Ground state of 6 logarithmic charges on the half-line x > −6 beside 2 fixed charges

6 classical unit charges move on the half-line x > −6, with the pair energy −ln|x − x′|. Each also has the energy U(x) = x − 5 ln|x + 6| − ln|x|, from a uniform field, a charge 5 fixed at −6 and a charge 1 fixed at 0. Find the lowest energy E₀, and how many charges lie on each side of 0.

Bounds, including the cost of any other n, are rounded outwards (lower ones down, upper ones up). Gaps come from the printed bounds.

With the order fixed, and the number n of charges left of 0, every term is convex, so the energy lies above its tangent plane and a stationary point is that sector's minimum. Following Stieltjes, let y = Π(x − x_i). The force on x_i from the other mobile charges is y″/(2y′), and must equal U′ = 1 − 5/(x + 6) − 1/x. So (x² + 6x)y″ + (−2x² + 12)y′ vanishes at all 6 zeros of y, and is a multiple of y. The leading power fixes the factor as −12x + λ, with λ still free.

Moving −12xy to the left leaves a tridiagonal eigenvalue problem for λ:
1 ↦ 12x
x ↦ 10x² + 12
x² ↦ 8x³ + 2x² + 36x
x³ ↦ 6x⁴ + 6x³ + 72x²
x⁴ ↦ 4x⁵ + 12x⁴ + 120x³
x⁵ ↦ 2x⁶ + 20x⁵ + 180x⁴
x⁶ ↦ 30x⁶ + 252x⁵
The leading minors of λ minus this matrix, by the three-term recursion, are
λ
λ² − 144
λ³ − 2λ² − 504λ + 288
λ⁴ − 8λ³ − 1068λ² + 3312λ + 81216
λ⁵ − 20λ⁴ − 1692λ³ + 17568λ² + 404352λ − 1181952
λ⁶ − 40λ⁵ − 2012λ⁴ + 57168λ³ + 821952λ² − 11653632λ − 34836480
λ⁷ − 70λ⁶ − 1316λ⁵ + 127608λ⁴ − 40320λ³ − 45166464λ² + 110979072λ + 1640798208

The last has 7 real roots. Each gives a y with a different n, as isolating its zeros in interval arithmetic shows, so every sector is covered. Σx and E use the unrounded zeros.
λ | Σx | zeros | n | E, at least
−36.432 | 33.216 | 0.552, 1.745, 3.481, 5.771, 8.76, 12.906 | 0 | −68.8865
−19.617 | 24.808 | −3.448, 0.892, 2.577, 4.872, 7.877, 12.039 | 1 | −74.0721
−5.09 | 17.545 | −3.892, −2.349, 1.607, 3.959, 7.011, 11.209 | 2 | −76.4791
8.202 | 10.899 | −4.152, −2.884, −1.429, 2.912, 6.091, 10.359 | 3 | −76.555424
22.862 | 3.569 | −4.359, −3.269, −2.061, −0.833, 4.819, 9.273 | 4 | −74.3370
40.121 | −5.061 | −4.543, −3.592, −2.552, −1.478, −0.524, 7.628 | 5 | −69.4726
59.952 | −14.976 | −4.703, −3.866, −2.954, −2.001, −1.09, −0.361 | 6 | −61.4612
Each sector attains its E, so −76.555424 ≤ E₀ ≤ −76.555423, with n = 3. Any other n costs at least 0.076 more. For n = 3, y ≈ x⁶ − 10.90x⁵ − 30.86x⁴ + 346.5x³ + 558.2x² − 2149x − 3143.

Cluster bounds, for comparison. Averaging over all subsets of m charges, E is 30/(m(m − 1)) times the mean energy of a subset in the weaker field tU, with t = (m − 1)/5. The same equation gives a subset's minimum. The last column is the gap per pair, relative to the unit coupling.
m | t | best positions | minimum | factor | lower bound | gap
2 | 1/5 | −3.211, 7.178 | −5.77910 | 15 | −86.687 | 68%
3 | 2/5 | −3.378, 2.644, 9.368 | −16.26965 | 5 | −81.349 | 32%
4 | 3/5 | −3.913, −1.824, 3.754, 9.399 | −31.62868 | 5/2 | −79.072 | 17%
5 | 4/5 | −3.904, −2.144, 2.296, 5.69, 10.466 | −51.85866 | 3/2 | −77.788 | 8.2%